A one-dimensional mixture of two Bose gases and two Fermi gases with contact repulsion

Spinless particles fill an infinite line, with ħ = 1, total density 1 and pair potentials λc δ(x − x′). We bound the ground-state energy per particle, E, at λ = 0.02, 0.2, 1 and 10.

Species | Density | Mass | c with A | c with B | c with C | c with D
A (boson) | 0.6 | 1 | 4 | 2 | 2 | 2
B (boson) | 0.1 | 1 | 2 | 2 | 2 | 2
C (fermion) | 0.2 | 1 | 2 | 2 | – | 4
D (fermion) | 0.1 | 1 | 2 | 2 | 4 | –

Bounds on E and e(γ) are rounded outwards (lower ones down, upper ones up). Gaps come from the printed numbers.

A Lieb–Liniger gas of density n, inverse mass μ and coupling g has the energy density μn³e(γ)/2, with γ = g/(μn). Here e rises from γ at weak coupling to π²/3, and is enclosed from its integral equation, at the unrounded γ. The lowest state of any symmetry is bosonic, so this is a lower bound for any set of species that share μ and g. Split H into such pieces, where the μ's of those that hold a species add to at most its 1/mass, and the g's of those that hold a pair to at most its λc. The pieces' energies add to a lower bound. Like fermions never meet, so their coupling counts as ∞.

λ | Piece | n | μ | g | γ | e(γ) ≥ | Energy
0.02 | ABCD | 1 | 0.13 | 0.04 | 0.308 | 0.24135 | 0.01569
0.02 | CD | 0.3 | 0.022 | 0.04 | 6.06 | 1.9267 | 0.00057
0.02 | A | 0.6 | 0.87 | 0.04 | 0.0766 | 0.068006 | 0.00639
0.02 | C | 0.2 | 0.848 | ∞ | ∞ | 3.2898 | 0.01116
0.02 | D | 0.1 | 0.848 | ∞ | ∞ | 3.2898 | 0.00139
So E ≥ 0.0352.
0.2 | ABCD | 1 | 0.59 | 0.4 | 0.678 | 0.4704 | 0.13877
0.2 | CD | 0.3 | 0.22 | 0.4 | 6.06 | 1.926 | 0.00572
0.2 | A | 0.6 | 0.41 | 0.4 | 1.63 | 0.9125 | 0.04041
0.2 | C | 0.2 | 0.19 | ∞ | ∞ | 3.289 | 0.00250
0.2 | D | 0.1 | 0.19 | ∞ | ∞ | 3.289 | 0.00031
So E ≥ 0.1877.
1 | ABCD | 1 | 0.76 | 2 | 2.63 | 1.250 | 0.4750
1 | CD | 0.3 | 0.24 | 2 | 27.8 | 2.865 | 0.0093
1 | A | 0.6 | 0.24 | 2 | 13.9 | 2.526 | 0.0655
So E ≥ 0.549.
10 | ABCD | 1 | 1 | 20 | 20.0 | 2.724 | 1.3620
So E ≥ 1.362. Unused coupling: AA 20, CD 20.

From above, a group of species shares one Lieb–Liniger wavefunction, with μ averaged over its particles and g over its pairs. Groups that overlap are independent, and add the mean field λc n n′ for each two of their species. Separate domains divide the line; n is then the density inside one, and its energy is weighted by its share.

λ | Group | Domain (share) | n | μ | g | γ | e(γ) ≤ | Energy
0.02 | AB | 1 (1) | 0.7 | 1 | 17/245 | 0.0991 | 0.08652 | 0.01484
0.02 | C | 1 (1) | 0.2 | 1 | ∞ | ∞ | 3.290 | 0.01316
0.02 | D | 1 (1) | 0.1 | 1 | ∞ | ∞ | 3.290 | 0.00165
Mean field adds 0.01000, so E ≤ 0.0397.
0.2 | AB | 1 (1) | 0.7 | 1 | 34/49 | 0.991 | 0.6349 | 0.10889
0.2 | C | 1 (1) | 0.2 | 1 | ∞ | ∞ | 3.290 | 0.01316
0.2 | D | 1 (1) | 0.1 | 1 | ∞ | ∞ | 3.290 | 0.00165
Mean field adds 0.10000, so E ≤ 0.2237.
1 | A | 1 (0.91) | 60/91 | 1 | 4 | 6.07 | 1.9277 | 0.25141
1 | CD | 1 (0.91) | 30/91 | 1 | ∞ | ∞ | 3.2899 | 0.05363
1 | B | 2 (0.09) | 10/9 | 1 | 2 | 1.80 | 0.97880 | 0.06042
Mean field adds 0.39560, so E ≤ 0.762.
10 | AB | 1 (0.69) | 70/69 | 1 | 1700/49 | 34.2 | 2.938 | 1.0583
10 | CD | 2 (0.31) | 30/31 | 1 | ∞ | ∞ | 3.290 | 0.4622
So E ≤ 1.521.

Method | λ = 0.02 | λ = 0.2 | λ = 1 | λ = 10
E ≥, pieces of one species (0.04 s per λ) | 0.0272 | 0.1011 | 0.232 | 0.351
E ≥, pieces of up to two species (0.1 s) | 0.0321 | 0.1574 | 0.410 | 0.735
E ≥, pieces of up to three species (0.2 s) | 0.0344 | 0.1800 | 0.500 | 1.018
E ≥, pieces of up to four species (0.2 s) | 0.0352 | 0.1877 | 0.549 | 1.362
E ≤, all independent | 0.0397 | 0.2252 | 0.853 | 6.552
E ≤, one group | 1.6450 | 1.6450 | 1.645 | 1.645
E ≤, all apart | 0.1453 | 0.4369 | 0.931 | 1.524
E ≤, best grouping | 0.0397 | 0.2237 | 0.762 | 1.521
best gap/upper bound | 11% | 16% | 28% | 10%